A moment bootstrap for the extended Hubbard model on a chain with triangles and four sites per cell at n = 1

Spin-½ electrons move on an infinite one-dimensional lattice with sites A, B, C and D in each cell. Each cell's bonds, with the far end's cell offset in brackets, are of three types:
  α: A–B, A–C, B–D, C–D
  β: A–D
  γ: A–D(1)
Coordination numbers are 4 for A and D, and 2 for B and C.

  H = Σ_bonds [−t T_ij + V q_i q_j] + Σ_sites (U/2) q_i²,

with T_ij = Σ_σ (c†_iσ c_jσ + h.c.) and q_i = n_i − 1. Here t = 1, V = 2 and U = 6. There is n = 1 electron per site, and e is the ground-state energy per site. Which families of operators raise the lower bound on e most?

Bounds on e are rounded outwards (lower ones down, upper ones up), and a tiny safety margin can shift even round values. Gaps and percentages come from the rounded bounds.

For any operators O_a, the matrix ⟨O_a† O_b⟩ is positive semidefinite. The expectation values (moments) of a ground state averaged over the symmetries of H obey this. So the least energy of all symmetric moments that do, and that have the given density, is a lower bound, which a sum of squares certifies. Sites are named by position, so B1 is site B of cell 1. The equations of motion
  [c↑(A0), H] = 6(n↓(A0) − ½) c↑(A0) − [c↑(B0) + c↑(C0) + c↑(D0) + c↑(D1)] + 2 [q(B0) + q(C0) + q(D0) + q(D1)] c↑(A0),
  [c↑(B0), H] = −[c↑(A0) + c↑(D0)] + 6(n↓(B0) − ½) c↑(B0) + 2 [q(A0) + q(D0)] c↑(B0)
suggest which O to try.

Positive density matrices on single bonds, kept throughout, give e ≥ −3.0001. At that optimum the amplitudes g = ⟨c†_i↑ c_j↑⟩ around site A have Σg² = 4 × 0.500² ≈ 1.000, above Pauli's limit ⟨n↑⟩(1 − ⟨n↑⟩) = 0.500 × 0.500 ≈ 0.250. Operators are taken from windows: those of radius 0 to 4, counted in bonds, around the site B0 hold 1, 3, 6, 12 and 14 sites. Taking as O every c_i and c†_i in the largest window gives −1.3202. That optimum has Σg² = 2 × 0.225² + 0.160² + 0.262² ≈ 0.195. The site is empty, spin up, spin down or doubly occupied with probabilities 0.249, 0.251, 0.251 and 0.249, for which Cauchy–Schwarz allows 0.251(√0.249 + √0.249)² ≈ 0.250. Adding b_iσ = (2n_i,−σ − 1)c_iσ gains nothing at this precision. With windows of radius 0, 1, 2, 3 and 4 this bound is −3.0001, −1.9143, −1.3750, −1.3308 and −1.3202.

Upper bounds come from trial states. Uncorrelated sites, filled at random so as to minimize just the on-site terms, have energy 0. A Hartree–Fock state in a doubled cell (local spins up to 0.42, hardly any net spin) gives e ≤ −0.5433. Matrix-product states of bond dimension 16, 40 and 100 give e ≤ −0.6069, −0.6175 and −0.6185. A gap is the distance from a lower bound to −0.6185, relative to the energy 0.6185 gained over the uncorrelated sites.

Each round now tries every remaining family and keeps the best. One-site operators fill the window of radius 3, and the others that of radius 2, which has 7 bonds. Here a pair i, j is a bond; l is two bonds from i; S is the spin. Adjoints and all spin components are included. The 3-site ρ is the density matrix of the sites A0 B0 D0, A0 B0 C0, A0 B0 D1 and A0 D0 D1. A ground state also has ⟨[H, O]⟩ = 0, which is tried for number-conserving O of low degree whose equation needs no new moments. Each entry is the rise of the rounded lower bound, in percent of the distance 0.7017 from −1.3202 to the upper bound, and 0 stands for anything under 0.05.
family | new moments at first | round 1 | round 2 | round 3 | round 4 | round 5 | round 6
{n_i, n_i², S_i, c†_i c_j} | 141 | 72.4 | kept | kept | kept | kept | kept
{c_i c_i, c_i c_j} | 49 | 5.7 | 3.6 | 0.6 | 0.3 | 0 | 0
q_i c_j | 114 | 70.4 | 3.7 | 3.5 | 3.2 | kept | kept
S_i c_j | 123 | 12.9 | 7.6 | 5.9 | kept | kept | kept
c†_i c_j c_j | 115 | 2.2 | 1.3 | 0.6 | 0.9 | 1.2 | 0.7
S_i S_j | 16 | 0 | 1.1 | 2.0 | 0.3 | 0.1 | 0
S_i b_j | 123 | 13.4 | 0.5 | 1.7 | 1.2 | 1.7 | kept
q_i b_j | 114 | 56.0 | 0.2 | 0.9 | 0.9 | 0.8 | 0.5
c†_i c_l | 34 | 0 | 6.5 | 2.7 | 0.8 | 0.4 | 0.2
S_i c_l | 134 | 2.0 | 3.0 | 1.1 | 1.0 | 1.0 | 1.2
3-site ρ | 237 | 61.6 | 7.8 | kept | kept | kept | kept
⟨[H, O]⟩ = 0 | 0 | no equations | 0.1 | 0 | 0.1 | 0.4 | 0.3
Once {n_i, n_i², S_i, c†_i c_j} is in, the gain from c†_i c_l grows from 0% to 6.5%. Once 3-site ρ is in, the gain from S_i b_j grows from 0.5% to 1.7%. Most of what q_i c_j offered in round 1 is also supplied by {n_i, n_i², S_i, c†_i c_j}. Most of what q_i b_j offered in round 1 is also supplied by {n_i, n_i², S_i, c†_i c_j}.

In the ladder each row adds to those above it. The last columns are some uncertified means at one optimum. Sums and limits use their unrounded values.
added | moments | largest matrix | seconds for this solve alone | lower bound | gap | q_i² on A and D | q_i² on B and C | T_ij on α | q_i q_j on α | T_ij on β | Σg² | its Cauchy–Schwarz limit
bonds only | 30 | 4 | <0.1 | −3.0001 | 385% | 0.500 | 0.500 | 2.000 | −0.500 | 2.000 | 1.000 | 0.250
c_i | 48 | 14 | <0.1 | −1.3202 | 113% | 0.498 | 0.498 | 0.898 | −0.498 | 0.641 | 0.195 | 0.250
b_i | 92 | 28 | <0.1 | −1.3202 | 113% | 0.500 | 0.500 | 0.898 | −0.500 | 0.641 | 0.195 | 0.250
{n_i, n_i², S_i, c†_i c_j} | 233 | 39 | 0.1 | −0.8125 | 31% | 0.278 | 0.149 | 0.793 | −0.076 | 0.516 | 0.167 | 0.201
3-site ρ | 424 | 39 | 0.3 | −0.7576 | 22% | 0.281 | 0.166 | 0.775 | −0.089 | 0.445 | 0.157 | 0.202
S_i c_j | 506 | 42 | 0.4 | −0.7160 | 16% | 0.289 | 0.178 | 0.774 | −0.094 | 0.434 | 0.148 | 0.206
q_i c_j | 596 | 56 | 0.5 | −0.6938 | 12% | 0.266 | 0.158 | 0.744 | −0.075 | 0.436 | 0.137 | 0.195
S_i b_j | 724 | 70 | 0.8 | −0.6821 | 10% | 0.275 | 0.166 | 0.752 | −0.079 | 0.432 | 0.136 | 0.200
S_i c_l | 890 | 84 | 1 | −0.6736 | 8.9% | 0.274 | 0.165 | 0.750 | −0.080 | 0.406 | 0.132 | 0.199
all the others at once | 1284 | 112 | 3 | −0.6619 | 7.0% | 0.268 | 0.153 | 0.735 | −0.073 | 0.366 | 0.129 | 0.196
A spin with four neighbours has Σ_j S_i·S_j ≥ −1.5. In the row 'b_i', site A holds a spin with probability 0.500, which allows −0.750, yet the sum is −0.811. The later rows respect this to 0.01 at that site.

From the bound −0.6736 after round 6, leaving out c_i costs 0.0538; S_i c_j costs 0.0312; b_i costs 0.0288; q_i c_j costs 0.0248; 3-site ρ costs 0.0235; S_i b_j costs 0.0133; S_i c_l costs 0.0085; {n_i, n_i², S_i, c†_i c_j} costs 0.0029.

The gap 0.0434 of the best bound splits among the terms of H by the difference of their uncertified means:
term | coefficient per site | mean in the bound | in the best trial state | part of the gap
q_i² on A and D | 1.5 | 0.26764 | 0.22124 | −0.0696
q_i² on B and C | 1.5 | 0.15253 | 0.13856 | −0.0210
T_ij on α bonds | −1 | 0.73514 | 0.72969 | 0.0055
q_i q_j on α bonds | 2 | −0.07344 | −0.06071 | 0.0255
T_ij on β bonds | −0.25 | 0.36616 | 0.20035 | 0.0415
q_i q_j on β bonds | 0.5 | −0.04737 | −0.01738 | 0.0150
T_ij on γ bonds | −0.25 | 0.91981 | 0.83576 | 0.0210
q_i q_j on γ bonds | 0.5 | −0.12986 | −0.07885 | 0.0255

Result: −0.6619 ≤ e ≤ −0.6185, a gap of 7.0%. The best mean-field energy found, −0.5433, is too high by 0.0752 to 0.1186.